Four particles on a line with contact forces, of masses 1, 2, 2 and ∞

In the 1D continuum (ħ = 1), four particles with masses 1, 2, 2 and ∞ have
H = p₁²/2 + p₂²/4 + p₃²/4 − δ(x₁₂) − 4δ(x₁₃) − 3δ(x₂₃) − δ(x₃₄).
E is the bottom of the spectrum, with particle 4 fixed, with no exchange symmetry imposed. Here xᵢⱼ = xᵢ − xⱼ.

Final and intermediate bounds are rounded outwards (lower ones down, upper ones up). Percentage gaps come from the printed bounds.

1. Pairs. If the momentum k is conjugate to a separation x, the lowest level of ak² − gδ(x) is −g²/(4a). A sum of such terms is at least the sum of their minima, and repulsions can be dropped. If each particle splits its kinetic energy equally among its attractive pairs, they get a = 3/8, 1/3, 5/24, 1/12, and E ≥ −(1/(3/8) + 16/(1/3) + 9/(5/24) + 1/(1/12))/4 = −397/15 ≥ −26.47.

2. Local energy. The kinks of ψ = exp(−(1/3)(2|x₁₂| + 8|x₁₃| + 9|x₂₃| + 6|x₃₄|)) cancel every δ. With the particles in a given order, ψ decays along each gap at a rate that sums the coefficients across it. Let Q = Σ (change of rate at a particle)²/(its mass). With rates in units of 1/3, Hψ/ψ = −(1/18)Q. Up to symmetry the orders are
1234: rates 10, 17, 6; Q = 10² + 7²/2 + 11²/2 = 185
1243: rates 10, 17, 23; Q = 10² + 7²/2 + 23²/2 = 389
1324: rates 10, 17, 6; Q = 10² + 7²/2 + 11²/2 = 185
1342: rates 10, 17, 11; Q = 10² + 7²/2 + 11²/2 = 185
1423: rates 10, 16, 23; Q = 10² + 7²/2 + 23²/2 = 389
1432: rates 10, 16, 11; Q = 10² + 5²/2 + 11²/2 = 173
2134: rates 11, 17, 6; Q = 11²/2 + 6² + 11²/2 = 157
2143: rates 11, 17, 23; Q = 11²/2 + 6² + 23²/2 = 361
2314: rates 11, 16, 6; Q = 11²/2 + 5²/2 + 10² = 173
2413: rates 11, 17, 23; Q = 11²/2 + 6² + 23²/2 = 361
3124: rates 23, 17, 6; Q = 23²/2 + 6² + 11²/2 = 361
3214: rates 23, 16, 6; Q = 23²/2 + 7²/2 + 10² = 389
By Barta's inequality a worst order, 1243, gives E ≥ −(1/18)·389 = −389/18 ≥ −21.62.

3. The same ψ as a trial state. An order's weight is its relative multiplicity (1 unless marked) over the product of its rates:
Σ weights = 1/1020 + 1/3910 + 1/1020 + 1/1870 + 1/3680 + 1/1760 + 1/1122 + 1/4301 + 1/1056 + 1/4301 + 1/2346 + 1/2208 = 19/2805 ≤ 0.0067737,
Σ weights·Q = 185/1020 + 389/3910 + 185/1020 + 185/1870 + 389/3680 + 173/1760 + 157/1122 + 361/4301 + 173/1056 + 361/4301 + 361/2346 + 389/2208 = 293/187 ≥ 1.5668,
so E ≤ −(1/18)·1.5668/0.0067737 ≤ −12.85.

Result: −21.62 ≤ E ≤ −12.85. Relative to the trial state's total binding, 12.85, the gaps are 106% (equal shares) and 68.2% (local energy). Orders equivalent to 1243 hold 3.8% of ψ², and those equivalent to 1234, with the joint largest weight, hold 14.5%.

The same argument bounds each pair of fragments. Their largest Q add up to one of these values, each shown for one split:
234 and 1: 9²/2 + 15²/2 = 153
134 and 2: 8² + 14²/2 = 162
124 and 3: 2² + 2²/2 = 6
123 and 4: 10² + 7²/2 + 17²/2 = 269
34 and 12: 6²/2 + 2² + 2²/2 = 24
24 and 13: 8² + 8²/2 = 96
23 and 14: 9²/2 + 9²/2 = 81
So the break-up threshold is at least −(1/18)·269 ≥ −14.95, which is too low for −12.85 to prove binding.

Second case. Four particles with masses 2, 1, 2 and ∞ have
H = p₁²/4 + p₂²/2 + p₃²/4 − 6δ(x₁₂) − 4δ(x₁₃) − δ(x₁₄) − 4δ(x₂₄) − 4δ(x₃₄).

1. Pairs. If each particle splits its kinetic energy equally among its attractive pairs, they get a = 1/3, 5/24, 1/12, 1/4, 1/8, and E ≥ −(36/(1/3) + 16/(5/24) + 1/(1/12) + 16/(1/4) + 16/(1/8))/4 = −97.2.

2. Local energy. The kinks of ψ = exp(−2(2|x₁₂| + 2|x₁₃| + |x₁₄| + 2|x₂₄| + 4|x₃₄|)) cancel every δ. With rates in units of 2, Hψ/ψ = −2Q. Up to symmetry the orders are
1234: rates 5, 5, 7; Q = 5²/2 + 2²/2 = 29/2
1243: rates 5, 5, 6; Q = 5²/2 + 6²/2 = 61/2
1324: rates 5, 7, 7; Q = 5²/2 + 2²/2 = 29/2
1342: rates 5, 7, 4; Q = 5²/2 + 2²/2 + 4² = 61/2
1423: rates 5, 10, 6; Q = 5²/2 + 4² + 6²/2 = 93/2
1432: rates 5, 10, 4; Q = 5²/2 + 6²/2 + 4² = 93/2
2134: rates 4, 5, 7; Q = 4² + 1²/2 + 2²/2 = 37/2
2143: rates 4, 5, 6; Q = 4² + 1²/2 + 6²/2 = 69/2
2314: rates 4, 10, 7; Q = 4² + 6²/2 + 3²/2 = 77/2
2413: rates 4, 7, 6; Q = 4² + 1²/2 + 6²/2 = 69/2
3124: rates 6, 7, 7; Q = 6²/2 + 1²/2 = 37/2
3214: rates 6, 10, 7; Q = 6²/2 + 4² + 3²/2 = 77/2
By Barta's inequality a worst order, 1423, gives E ≥ −2·(93/2) = −93.

3. The same ψ as a trial state.
Σ weights = 1/175 + 1/150 + 1/245 + 1/140 + 1/300 + 1/200 + 1/140 + 1/120 + 1/280 + 1/168 + 1/294 + 1/420 = 461/7350 ≤ 0.062722,
Σ weights·Q = (29/2)/175 + (61/2)/150 + (29/2)/245 + (61/2)/140 + (93/2)/300 + (93/2)/200 + (37/2)/140 + (69/2)/120 + (77/2)/280 + (69/2)/168 + (37/2)/294 + (77/2)/420 ≥ 1.8678,
so E ≤ −2·1.8678/0.062722 ≤ −59.55.

Result: −93 ≤ E ≤ −59.55. Relative to the trial state's total binding, 59.55, the gaps are 63.2% (equal shares) and 56.2% (local energy). Orders equivalent to 1423 hold 5.3% of ψ², and those equivalent to 2143, with the largest weight, hold 13.3%.

The same argument bounds each pair of fragments. Their largest Q add up to one of these values, each shown for one split:
234 and 1: 2² + 4²/2 = 12
134 and 2: 3²/2 + 6²/2 = 45/2
124 and 3: 3²/2 + 4² = 41/2
123 and 4: 4²/2 + 2² + 2²/2 = 14
24 and 13: 2² + 2²/2 + 2²/2 = 8
23 and 14: 1²/2 = 1/2
So the break-up threshold is at least −2·(45/2) = −45, and the cluster is bound by at least 14.55.

Third case. Four particles with masses 2, 2, 1 and ∞ have
H = p₁²/4 + p₂²/4 + p₃²/2 − 6δ(x₁₃) − 2δ(x₁₄) − δ(x₂₃) − 2δ(x₂₄) − δ(x₃₄).

1. Pairs. If each particle splits its kinetic energy equally among its attractive pairs, they get a = 7/24, 1/8, 7/24, 1/8, 1/6, and E ≥ −(36/(7/24) + 2·4/(1/8) + 1/(7/24) + 1/(1/6))/4 = −689/14 ≥ −49.22.

2. Local energy. The kinks of ψ = exp(−(1/3)(12|x₁₃| + 12|x₁₄| + 2|x₂₃| + 12|x₂₄| + 3|x₃₄|)) cancel every δ. With rates in units of 1/3, Hψ/ψ = −(1/18)Q. Up to symmetry the orders are
1234: rates 24, 38, 27; Q = 24²/2 + 14²/2 + 11² = 507
1243: rates 24, 38, 17; Q = 24²/2 + 14²/2 + 17² = 675
1324: rates 24, 17, 27; Q = 24²/2 + 7² + 10²/2 = 387
1342: rates 24, 17, 14; Q = 24²/2 + 7² + 14²/2 = 435
1423: rates 24, 27, 17; Q = 24²/2 + 10²/2 + 17² = 627
1432: rates 24, 27, 14; Q = 24²/2 + 13² + 14²/2 = 555
2134: rates 14, 38, 27; Q = 14²/2 + 24²/2 + 11² = 507
2143: rates 14, 38, 17; Q = 14²/2 + 24²/2 + 17² = 675
2314: rates 14, 27, 27; Q = 14²/2 + 13² = 267
2413: rates 14, 17, 17; Q = 14²/2 + 17² = 387
3124: rates 17, 17, 27; Q = 17² + 10²/2 = 339
3214: rates 17, 27, 27; Q = 17² + 10²/2 = 339
By Barta's inequality a worst order, 1243, gives E ≥ −(1/18)·675 = −37.5.

3. The same ψ as a trial state.
Σ weights = 1/24624 + 1/15504 + 1/11016 + 1/5712 + 1/11016 + 1/9072 + 1/14364 + 1/9044 + 1/10206 + 1/4046 + 1/7803 + 1/12393 ≤ 0.0013062,
Σ weights·Q = 507/24624 + 675/15504 + 387/11016 + 435/5712 + 627/11016 + 555/9072 + 507/14364 + 675/9044 + 267/10206 + 387/4046 + 339/7803 + 339/12393 ≥ 0.59604,
so E ≤ −(1/18)·0.59604/0.0013062 ≤ −25.35.

Result: −37.5 ≤ E ≤ −25.35. Relative to the trial state's total binding, 25.35, the gaps are 94.2% (equal shares) and 47.9% (local energy). Orders equivalent to 1243 hold 4.9% of ψ², and those equivalent to 2413, with the largest weight, hold 18.9%.

The same argument bounds each pair of fragments. Their largest Q add up to one of these values, each shown for one split:
234 and 1: 14²/2 + 5² = 123
134 and 2: 24²/2 + 15² = 513
124 and 3: 12²/2 + 12²/2 = 144
123 and 4: 12²/2 + 2²/2 + 14² = 270
34 and 12: 3² = 9
24 and 13: 12²/2 + 12²/2 + 12² = 288
23 and 14: 2²/2 + 2² + 12²/2 = 78
So the break-up threshold is at least −(1/18)·513 = −28.5, which is too low for −25.35 to prove binding.